Consistent marginals for the spin-(½, 1) XXZ two-leg ladder with a field along x

Each cell n ∈ ℤ has spins aₙ and bₙ of lengths ½ and 1 (ħ = 1), and

H = Σₙ [aˣₙaˣₙ₊₁ + aʸₙaʸₙ₊₁ + bˣₙbˣₙ₊₁ + bʸₙbʸₙ₊₁ + 0.5 (aᶻₙaᶻₙ₊₁ + bᶻₙbᶻₙ₊₁) + 2 (aˣₙbˣₙ + aʸₙbʸₙ) + aᶻₙbᶻₙ − 0.5 (aˣₙ + bˣₙ)].

Bound the ground-state energy per cell, e, by requiring a cluster's density matrix to look translation invariant.

Gaps and percentages come from the printed, rounded numbers, unless stated otherwise.

On the consecutive sites b₁, a₂, b₂, a₃, b₃ (written b₁…b₃), sharing each term equally among its copies gives

K = aˣ₂aˣ₃ + aʸ₂aʸ₃ + (1/2) (bˣ₁bˣ₂ + bʸ₁bʸ₂ + bˣ₂bˣ₃ + bʸ₂bʸ₃ + aᶻ₂aᶻ₃ + aᶻ₂bᶻ₂ + aᶻ₃bᶻ₃) + (1/4) (bᶻ₁bᶻ₂ + bᶻ₂bᶻ₃) + aˣ₂bˣ₂ + aʸ₂bʸ₂ + aˣ₃bˣ₃ + aʸ₃bʸ₃ − (1/4) (aˣ₂ + aˣ₃) − (1/6) (bˣ₁ + bˣ₂ + bˣ₃),

whose translates add up to H. The lowest of the 108 levels of K is −3.0795. So e ≥ −3.080 (bounds are verified and rounded outwards). Averaged over translations, the true state has the same reduced density matrix (marginal) on b₁a₂b₂ and b₂a₃b₃, and minimizing ⟨K⟩ under that condition raises the bound to −2.883. To see what matters, each row below requires one more operator to have the same mean on all its copies in the cluster. Each was picked for its gain and simplicity, from up to 13 tried at that step.

operator | copies' means in the previous optimal density matrix | e ≥ | part of the full gain so far | lost if only this row is dropped (from unrounded values)
bˣₙ | 0.81, −0.59, 0.64 | −2.976 | 53% | 72%
(bᶻₙ)² | 0.38, 0.54, 0.51 | −2.949 | 66% | 17%
bˣₙbˣₙ₊₁ + bʸₙbʸₙ₊₁ | −1.20, −1.01 | −2.935 | 74% | 3%
aᶻₙbᶻₙ | −0.158, −0.196 | −2.926 | 78% | under 0.1%
bᶻₙaᶻₙ₊₁ | 0.006, 0.036 | −2.923 | 80% | 8%
bᶻₙbᶻₙ₊₁ | −0.228, −0.186 | −2.911 | 86% | 6%
aˣₙbˣₙ + aʸₙbʸₙ | −0.611, −0.624 | −2.909 | 87% | 1%

The multipliers of these conditions add terms that cancel between translates. Rounded, they give the certificate

K′ = aˣ₂aˣ₃ + aʸ₂aʸ₃ + 0.82 (bˣ₁bˣ₂ + bʸ₁bʸ₂) + 0.18 (bˣ₂bˣ₃ + bʸ₂bʸ₃) + 0.5 aᶻ₂aᶻ₃ − 0.3 bᶻ₁bᶻ₂ + 0.8 bᶻ₂bᶻ₃ + 1.4 (aˣ₂bˣ₂ + aʸ₂bʸ₂) + 0.6 (aˣ₃bˣ₃ + aʸ₃bʸ₃) + 0.54 aᶻ₂bᶻ₂ + 0.46 aᶻ₃bᶻ₃ − 0.25 aˣ₂ − 0.25 aˣ₃ − 0.1 bˣ₁ − 0.28 bˣ₂ − 0.12 bˣ₃ − 0.36 (bᶻ₁)² + 0.22 (bᶻ₂)² + 0.14 (bᶻ₃)² − 0.64 bᶻ₁aᶻ₂ + 0.64 bᶻ₂aᶻ₃.

The lowest of the 108 levels of K′ is −2.9089. So e ≥ −2.909. The full −2.883 uses all the conditions, in a separate certificate.

Matrix-product states of bond dimension χ give e ≤ −2.657 (χ = 2), −2.735 (χ = 4), −2.753 (χ = 8), −2.762 (χ = 16) and −2.763 (χ = 32). The best product state found has −2.281, so the correlation energy is about 0.482. The table's three lower bounds impose no condition, equal means for the terms of H, and equal marginals. The gap from the third to −2.763 is given relative to the correlation energy.

best cluster tried of each length | states | no condition | terms of H | marginals | gap | time
a₁…b₂ | 36 | −3.208 | −3.208 | −3.208 | 92% | 0.3 s
b₁…b₃ | 108 | −3.080 | −2.940 | −2.883 | 25% | 0.2 s
a₁…b₃ | 216 | −2.975 | −2.873 | −2.861 | 20% | 1 s

Hence −2.861 ≤ e ≤ −2.763. The lower bound comes from the marginals on a₁…b₃, by a separate certificate that is not printed. On a₁…b₃, operators outside H close 11% of the gap left at −2.873.

uncertified mean (a selection) | optimum on 5 spins | on 6 | trial state
aˣₙaˣₙ₊₁ + aʸₙaʸₙ₊₁ | −0.256 | −0.235 | −0.221
bˣₙbˣₙ₊₁ + bʸₙbʸₙ₊₁ | −1.053 | −1.033 | −0.964
aᶻₙaᶻₙ₊₁ | −0.059 | −0.044 | −0.037
bᶻₙbᶻₙ₊₁ | −0.191 | −0.207 | −0.170
aˣₙbˣₙ + aʸₙbʸₙ | −0.625 | −0.632 | −0.630
aᶻₙbᶻₙ | −0.180 | −0.189 | −0.185
aˣₙ | 0.010 | 0.008 | 0.015
bˣₙ | 0.025 | 0.019 | 0.044

The optimum has entropy 1.32 bits on b₁…b₃ but 1.90 on b₁a₂b₂, a drop that no translation-invariant state can have. On a₁…b₃ the drop is 0.58 bits.

With coefficient g on O = aˣₙ + bˣₙ, equal marginals within b₁…b₃ and freshly optimized trial states with χ ≤ 16 give:

g | e ≥ | e ≤ | product state | gap | ⟨O⟩ at the optimum | in the trial state
−0.25 | −2.876 | −2.751 | −2.258 | 25% | 0.017 | 0.016
−0.5 | −2.883 | −2.762 | −2.281 | 25% | 0.035 | 0.062
−0.75 | −2.894 | −2.782 | −2.320 | 24% | 0.056 | 0.102
−1 | −2.911 | −2.814 | −2.375 | 22% | 0.083 | 0.149
−1.5 | −2.971 | −2.914 | −2.531 | 15% | 0.171 | 0.255